³⁰Si in the d5/2–s1/2–d3/2 shell model with a contact force, spin 0

³⁰Si is modelled as six protons and eight neutrons outside an inert ¹⁶O core, in the finite basis of the orbits 0d5/2, 1s1/2 and 0d3/2 at ε = 0, 0.9 and 5.1 MeV. They interact only through the contact force −C b³ δ(r₁ − r₂), for oscillator orbitals of length b, with C = 40 MeV for pairs of isospin 0 and 60 MeV for isospin 1. Bound E, the lowest of the 1,968 levels with spin I = 0.

Bounds are rounded outwards (lower ones down, upper ones up). Gaps come from the printed numbers.

Diagonal elements of the interaction V, in MeV:
d5/2–d5/2, J = 0…5: −3.00, −1.09, −0.69, −0.61, −0.29, −0.95
d5/2–s1/2, J = 2, 3: −0.32, −0.79 (T = 0) and −0.71, 0 (T = 1)
d5/2–d3/2, J = 1…4: −2.40, −0.95, −0.50, −0.95 (T = 0) and 0, −0.34, 0, −1.14 (T = 1)
s1/2–s1/2, J = 0, 1: −2.44, −1.63
s1/2–d3/2, J = 1, 2: −0.79, −0.48 (T = 0) and 0, −0.48 (T = 1)
d3/2–d3/2, J = 0…3: −2.00, −0.80, −0.40, −0.80
Between J = 0 pairs in d5/2, s1/2, d3/2, V ≈ [−3.00, −1.03, −2.45; −1.03, −2.44, −0.84; −2.45, −0.84, −2.00].

Average over all determinants of protons (d5/2)⁶, neutrons (d5/2)⁶ (s1/2)². Pair counts times means of the unrounded V, isospin 0 then 1, are 21·(−0.857) + 45·(−0.600) for d5/2–d5/2, 6·(−0.595) + 18·(−0.298) for d5/2–s1/2 and 1·(−2.441) for s1/2–s1/2. With Σε = 1.8, this centroid, taken without regard to spin, is −54.57.

H is the sum over 91 pairs of V + (ε₁ + ε₂)/13, whose lowest eigenvalues, with their (J, T), are at least −5.303 (0, 1), −3.437 (1, 0), −1.967 (2, 1), −1.719 (0, 1) and −1.369 (3, 0). So E ≥ 91·(−5.303) ≥ −482.58. By Yang's bound one pair state holds at most 14·12/(2·24) = 7/2 pairs, so filling the multiplets gives E ≥ (21/2)·(−5.303) + (21/2)·(−3.437) + (105/2)·(−1.967) + (21/2)·(−1.719) + 7·(−1.369) ≥ −222.67.

Minimizing ⟨H⟩ over two-body density matrices that obey necessary conditions gives a lower bound. Coupled to good angular momentum, the matrix has 63 entries, with ⟨I²⟩ = 0 and ⟨T²⟩ ≥ 2. D, Q and G require ⟨O†O⟩ ≥ 0 for O = aa, a†a† and a†a, and T1 and T2 require ⟨O†O + OO†⟩ ≥ 0 for a†a†a† and a†a†a, in blocks labelled by the rank and isospin of O. Where a row's optimum clearly violates a block not yet imposed, one is named. The last row gives up isospin averaging, to fix exactly Z = 6 valence protons.
conditions | blocks, largest size | E ≥ | gap | violated eigenvalue | time
D | 10, 5 | −320.59 | 4198% | G(1, 0): −16 | 30 ms
DQ | 20, 5 | −170.41 | 1771% | G(1, 0): −4.0 | 50 ms
DG | 22, 8 | −65.82 | 82% | Q(3, 0): −0.19 | 70 ms
DQG | 32, 8 | −64.70 | 64% | T2(3/2, 1/2): −0.15 | 0.1 s
+T1 | 45, 22 | −63.89 | 51% | T2(3/2, 1/2): −0.086 | 0.2 s
+T2 | 60, 66 | −61.61 | 14% | – | 1 s
+sharp Z | 64, 130 | −61.17 | 6.6% | – | 20 s
From above, diagonalization (51,630 states, 6 s) gives −60.76. So −61.17 ≤ E ≤ −60.76 MeV, with the lower bound from the +sharp Z row, whose own certificate isn't printed. Gaps to that upper bound are shares of 6.19 MeV, the trial state's gain below the centroid.

In the trial state, the DQG certificate's squares make up its gap of 3.94 MeV (G 71%, Q 19%, D 10%). Of its 12 G blocks, these matter most. Listed, from unrounded values, are the lowest eigenvalue at the DQ optimum, the MeV lost if the block is dropped, its squares' value in the trial state, and the main transitions in its leading square (where that is well determined).
block | eigenvalue | loss | value | transitions
(1, 0) | −4.00 | 17 | 0.29 | –
(1, 1) | −1.65 | 4.5 | 1.23 | 49% d3/2→d5/2, 20% d5/2→d5/2, 15% s1/2→s1/2
(3, 0) | −3.08 | 4.5 | 0.34 | 59% d3/2→d5/2, 22% d3/2→d3/2, 14% d5/2→d5/2
(2, 0) | −3.51 | 2.3 | 0.42 | 51% d3/2→s1/2, 21% s1/2→d5/2, 15% d5/2→s1/2
(4, 0) | −1.60 | 0.53 | 0.20 | 81% d3/2→d5/2, 19% d5/2→d3/2
(2, 1) | −0.87 | 0.34 | 0.28 | 43% d3/2→d5/2, 21% d3/2→s1/2, 16% s1/2→d5/2

The orbits' occupations (uncertified), and the number of pairs in the fullest J = 0 isotriplet:
optimum | d5/2 | s1/2 | d3/2 | pairs
DQ | 7.22 | 2.00 | 4.78 | 30.25
DQG | 9.42 | 2.78 | 1.79 | 3.56
+T1 | 9.33 | 3.09 | 1.58 | 3.60
+T2 | 9.79 | 3.17 | 1.04 | 3.41
diagonalization | 9.77 | 3.39 | 0.83 | 3.42

With ⟨H⟩ ≤ −60.76 added, the last rung proves that the lowest state has, on average, 9.06 to 10.48 nucleons in d5/2, 2.50 to 3.84 in s1/2 and 0.47 to 1.59 in d3/2. So d5/2 holds at least 1.52 fewer than the 12 of simple filling.